Ground-state positivity for the transverse-field Ising model on a graph of five sites and five bonds

Each site has a spin ½ with Pauli matrices X, Y, Z, and a string is a product of these. Without a trial state, bound ⟨O⟩ from below in every ground state, for
  (a) H = −Z₁Z₂ − 4Z₂Z₃ − 2Z₂Z₄ − 4Z₃Z₄ − Z₄Z₅ − 3X₁ − 4X₂ − 2X₃ − 4X₄ − 3X₅
    O = Z₁Z₂
  (b) H = −3Z₁Z₂ − 2Z₂Z₃ − Z₂Z₄ − 2Z₃Z₄ − 3Z₄Z₅ − 5X₁ − X₂ − 3X₃ − X₄ − 5X₅
    O = Z₁Z₂
  (c) H = −Z₁Z₂ − Z₂Z₃ − 2Z₂Z₄ − Z₃Z₄ − Z₄Z₅ − X₁ − 4X₂ − 4X₃ − 4X₄ − X₅
    O = X₃
  (d) H = −2Z₁Z₂ − 2Z₂Z₃ − 2Z₂Z₄ − 2Z₃Z₄ − 2Z₄Z₅ − 2X₁ − 5X₂ − 2X₃ − 5X₄ − 2X₅
    O = X₄

Lower bounds are rounded down. Percentages come from the rounded numbers as printed.

(a) No operator A can lower a ground state's energy E₀, so ⟨A†[H, A]⟩ = ⟨A†(H − E₀)A⟩ ≥ 0. Write Re for the Hermitian part. Take
  A₁ = 6X₁ + iY₁Z₂
    [H, A₁] = −12iY₁Z₂ − 2X₁ + 6Z₁Z₂ − 8Y₁Y₂
    Re(A₁†[H, A₁]) = −24 + 74Z₁Z₂ + 6X₁ + 8X₂
Let W = 13Re(A₁†[H, A₁]), and compare it with O term by term:
operator | coefficient in W | in 962·O
Z₁Z₂ | 13·74 = 962 | 962
X₁ | 13·6 = 78 | 0
X₂ | 13·8 = 104 | 0
1 | 13·(−24) = −312 | 0
So 962·O = W + 312 − 78X₁ − 104X₂. As ⟨W⟩ ≥ 0 and no string's mean exceeds 1 in size, ⟨O⟩ ≥ (312 − 78 − 104)/962 = 5/37 ≥ 0.1351.

Numerically (uncertified) the mean is 0.208, of which the bound proves 65%.

(b) A commutator with H has mean 0 in any eigenstate. Take
  A₁ = 5X₁ + 2iY₁Z₂
    [H, A₁] = −30iY₁Z₂ − 12X₁ + 20Z₁Z₂ − 4Y₁Y₂
    Re(A₁†[H, A₁]) = −120 + 174Z₁Z₂ + 40X₁ + 8X₂
  i[H, Y₁Z₂]/2 = −3X₁ + 5Z₁Z₂ − Y₁Y₂, whose mean is 0
Let W = 5Re(A₁†[H, A₁]) + 18(i[H, Y₁Z₂]/2):
operator | in W | in 960·O
Z₁Z₂ | 5·174 + 18·5 = 960 | 960
X₁ | 5·40 + 18·(−3) = 146 | 0
X₂ | 5·8 = 40 | 0
Y₁Y₂ | 18·(−1) = −18 | 0
1 | 5·(−120) = −600 | 0
So 960·O = W + 600 − 146X₁ − 40X₂ + 18Y₁Y₂. Thus ⟨O⟩ ≥ (600 − 146 − 40 − 18)/960 = 0.4125.

Numerically the mean is 0.479, of which the bound proves 86%.

(c) Squares have nonnegative means in any state. Take
  A₁ = 7Z₃ − 6iY₃
    [H, A₁] = 12Z₂X₃ + 12X₃Z₄ + 56iY₃ − 48Z₃
    Re(A₁†[H, A₁]) = −672 + 72Z₂Z₃ + 72Z₃Z₄ + 680X₃
  A₂ = 9 − 9X₃ − Z₂Z₃ − 2Z₃Z₄ − iZ₂Y₃
    A₂†A₂ = 168 − 160X₃ − 36Z₂Z₃ − 36Z₃Z₄ + 4Z₂Z₄ + 4Z₂X₃Z₄
Let W = Re(A₁†[H, A₁]) + 2A₂†A₂:
operator | in W | in 360·O
X₃ | 680 + 2·(−160) = 360 | 360
Z₂Z₃ | 72 + 2·(−36) = 0 | 0
Z₃Z₄ | 72 + 2·(−36) = 0 | 0
Z₂Z₄ | 2·4 = 8 | 0
Z₂X₃Z₄ | 2·4 = 8 | 0
1 | −672 + 2·168 = −336 | 0
So 360·O = W + 336 − 8Z₂Z₄ − 8Z₂X₃Z₄. Thus ⟨O⟩ ≥ (336 − 8 − 8)/360 = 8/9 ≥ 0.8888.

Numerically the mean is 0.973, of which the bound proves 91%.

(d) Take
  A₁ = Y₄ + 2iZ₄
    [H, A₁] = 4iZ₂X₄ + 4iZ₃X₄ + 4iX₄Z₅ − 10iZ₄ − 20Y₄
    Re(A₁†[H, A₁]) = −40 + 4Z₂Z₄ + 4Z₃Z₄ + 4Z₄Z₅ + 50X₄
  i[H, Z₃Y₄]/2 = −2Z₂Z₃X₄ − 2X₄ − 2Z₃X₄Z₅ − 2Y₃Y₄ + 5Z₃Z₄, whose mean is 0
Let W = 19Re(A₁†[H, A₁]) − 5(i[H, Z₃Y₄]/2):
operator | in W | in 960·O
X₄ | 19·50 − 5·(−2) = 960 | 960
Z₂Z₄ | 19·4 = 76 | 0
Z₃Z₄ | 19·4 − 5·5 = 51 | 0
Z₄Z₅ | 19·4 = 76 | 0
Z₂Z₃X₄ | −5·(−2) = 10 | 0
Z₃X₄Z₅ | −5·(−2) = 10 | 0
Y₃Y₄ | −5·(−2) = 10 | 0
1 | 19·(−40) = −760 | 0
So 960·O = W + 760 − 76Z₂Z₄ − 51Z₃Z₄ − 76Z₄Z₅ − 10Z₂Z₃X₄ − 10Z₃X₄Z₅ − 10Y₃Y₄. Thus ⟨O⟩ ≥ (760 − 76 − 51 − 76 − 10 − 10 − 10)/960 = 527/960 ≥ 0.5489.

Numerically the mean is 0.855, of which the bound proves 64%.